A moment bootstrap for the Hubbard model with correlated hopping on the Laves graph at n = 3/2

Spin-½ electrons move on an infinite three-dimensional lattice with sites A, B, C and D in each cell. Each cell's bonds, with the far end's cell offset in brackets, are A–B, A–C, A–D, B–C(1,0,0), C–D(0,1,0), D–B(0,0,1). Each site has three bonds.

  H = Σ_bonds [−t T_ij + κ(X_ij + X_ji)] + Σ_sites U d_i,

with T_ij = Σ_σ (c†_iσ c_jσ + h.c.), n_i = n_i↑ + n_i↓, d_i = n_i↑ n_i↓ and X_ij = Σ_σ (c†_iσ c_jσ + h.c.) n_i,−σ. Here t = 1, κ = −0.5 and U = 4. There are n = 3/2 electrons per site, or 6 per cell, and e is the ground-state energy per site. Which families of operators raise the lower bound on e most?

Bounds on e are rounded outwards (lower ones down, upper ones up), and a tiny safety margin can shift even round values. Gaps and percentages come from the rounded bounds.

For any operators O_a, the matrix ⟨O_a† O_b⟩ is positive semidefinite. The expectation values (moments) of a ground state averaged over the symmetries of H obey this. So the least energy of all symmetric moments that do, and that have the given density, is a lower bound, which a sum of squares certifies. Sites are named by position, so B100 is site B of cell (1,0,0). The equation of motion
  [c↑(A000), H] = 4 n↓(A000) c↑(A000) − [c↑(B000) + c↑(C000) + c↑(D000)] − 0.5 n↓(B000) c↑(B000) − 0.5 n↓(C000) c↑(C000) − 0.5 n↓(D000) c↑(D000) − 0.5 [c†↓(B000) + c†↓(C000) + c†↓(D000)] c↓(A000) c↑(A000) − 0.25 n(A000) [c↑(B000) + c↑(C000) + c↑(D000)] + 0.5(S(A000)·σ [c(B000) + c(C000) + c(D000)])↑
suggests which O to try, with S_i the spin at i and σ the Pauli matrices.

Positive density matrices on single bonds, kept throughout, give e ≥ −1.0001. At that optimum the amplitudes g = ⟨c†_i↑ c_j↑⟩ around a site have Σg² = 3 × 0.250² ≈ 0.188, about at Pauli's limit ⟨n↑⟩(1 − ⟨n↑⟩) = 0.750 × 0.250 ≈ 0.188. Operators are taken from windows: those of radius 0 to 2, counted in bonds, around the sites A000 B000 C000 D000 B001 hold 5, 12 and 26 sites. Taking as O every c_i and c†_i in the largest window gives −0.3632. That optimum has Σg² = 3 × 0.1926² ≈ 0.111. The site is empty, spin up, spin down or doubly occupied with probabilities 0.005, 0.245, 0.245 and 0.505, for which Cauchy–Schwarz allows 0.245(√0.005 + √0.505)² ≈ 0.150. Adding b_iσ = (2n_i,−σ − 1)c_iσ gives −0.1000. With windows of radius 0, 1 and 2 this bound is −0.3400, −0.1457 and −0.1000.

Upper bounds come from trial states. Uncorrelated sites, filled at random so as to minimize just the on-site terms, have energy 2. A Hartree–Fock state with no appreciable local spins and about equal densities on all sites gives e ≤ 0.2722. Separate rods holding 5/6 of the bonds, in matrix-product states of bond dimension 50, give e ≤ 0.4458. A gap is the distance from a lower bound to 0.2722, relative to the energy 2 − 0.2722 = 1.7278 gained over the uncorrelated sites.

Each round now tries every remaining family and keeps the best. One-site operators fill the window of radius 2, and the others that of radius 1, which has 11 bonds. Here a pair i, j is a bond; a triple i, j, k is any three connected sites; l is two bonds from i; ñ_i = n_i − 1. Adjoints and all spin components are included. The 4-site ρ is the density matrix of the sites A000 B000 C000 D000. A ground state also has ⟨[H, O]⟩ = 0, which is tried for number-conserving O of low degree whose equation needs no new moments. Trials above a size limit were skipped. Each entry is the rise of the rounded lower bound, in percent of the distance 0.3722 from −0.1000 to the upper bound, and 0 stands for anything under 0.05.
family | new moments at first | round 1 | round 2 | round 3 | round 4 | round 5
{n_i, n_i², S_i, c†_i c_j} | 238 | 0 | 0 | 0 | 0.1 | 0.1
{c_i c_i, c_i c_j} | 76 | 0 | 0 | 0 | 0 | 0
ñ_i c_j | 140 | 25.1 | 0.3 | 0.3 | 0.5 | 0.6
S_i c_j | 176 | 39.6 | kept | kept | kept | kept
c†_i c_j c_j | 140 | 0.4 | 0.8 | 0.8 | 1.1 | kept
S_i S_j | 35 | 0 | 0 | 0 | 0 | 0
ñ_i ñ_j | 13 | 0 | 0 | 0 | 0 | 0
{c†_i b_j, b†_i b_j} | 311 | 4.3 | 0 | 0 | 0 | 0
c†_i c_j c_k | 1179 | 11.1 | not tried | not tried | not tried | not tried
c_i c_l | 48 | 0 | 0 | 0 | 0 | 0
S_i c_l | 304 | 4.0 | 1.7 | kept | kept | kept
S_i S_l | 66 | 0 | 0 | 0 | 0 | 0
4-site ρ | 195 | 27.6 | 1.0 | 1.2 | kept | kept
⟨[H, O]⟩ = 0 | 0 | no equations | no equations | no equations | 0.1 | 0.1
Most of what 4-site ρ offered in round 1 is also supplied by S_i c_j. Most of what ñ_i c_j offered in round 1 is also supplied by S_i c_j.

In the ladder each row adds to those above it. The last columns are some uncertified means at one optimum. Sums and limits use their unrounded values.
added | moments | largest matrix | seconds for this solve alone | lower bound | gap | d_i | T_ij | X_ij | S_i·S_j | Σg² | its Cauchy–Schwarz limit
bonds only | 10 | 4 | <0.1 | −1.0001 | 74% | 0.500 | 1.000 | 1.000 | 0.000 | 0.188 | 0.125
c_i | 37 | 26 | <0.1 | −0.3632 | 37% | 0.505 | 0.771 | 0.819 | −0.042 | 0.111 | 0.150
b_i | 99 | 52 | 0.1 | −0.1000 | 22% | 0.503 | 0.714 | 0.694 | −0.113 | 0.096 | 0.145
S_i c_j | 275 | 74 | 0.3 | 0.0473 | 13% | 0.517 | 0.721 | 0.626 | −0.045 | 0.097 | 0.168
S_i c_l | 732 | 104 | 2 | 0.0537 | 13% | 0.518 | 0.722 | 0.624 | −0.054 | 0.098 | 0.169
4-site ρ | 910 | 104 | 3 | 0.0583 | 12% | 0.519 | 0.723 | 0.622 | −0.054 | 0.098 | 0.170
c†_i c_j c_j | 1176 | 126 | 5 | 0.0623 | 12% | 0.519 | 0.721 | 0.620 | −0.053 | 0.098 | 0.170
ñ_i c_j | 1500 | 148 | 8 | 0.0647 | 12% | 0.519 | 0.722 | 0.619 | −0.051 | 0.098 | 0.170

From the bound 0.0647 after round 5, leaving out c_i costs 0.0701; S_i c_j costs 0.0359; b_i costs 0.0086; S_i c_l costs 0.0073; c†_i c_j c_j costs 0.0046; 4-site ρ costs 0.0039; ñ_i c_j costs 0.0024.

The gap 0.2075 of the best bound splits among the terms of H by the difference of their uncertified means:
term | coefficient per site | mean in the bound | in the best trial state | part of the gap
d_i | 4 | 0.51905 | 0.56250 | 0.1738
T_ij | −1.5 | 0.72160 | 0.75347 | −0.0478
X_ij | −1.5 | 0.61940 | 0.56510 | 0.0815

Result: 0.0647 ≤ e ≤ 0.2722, a gap of 12%.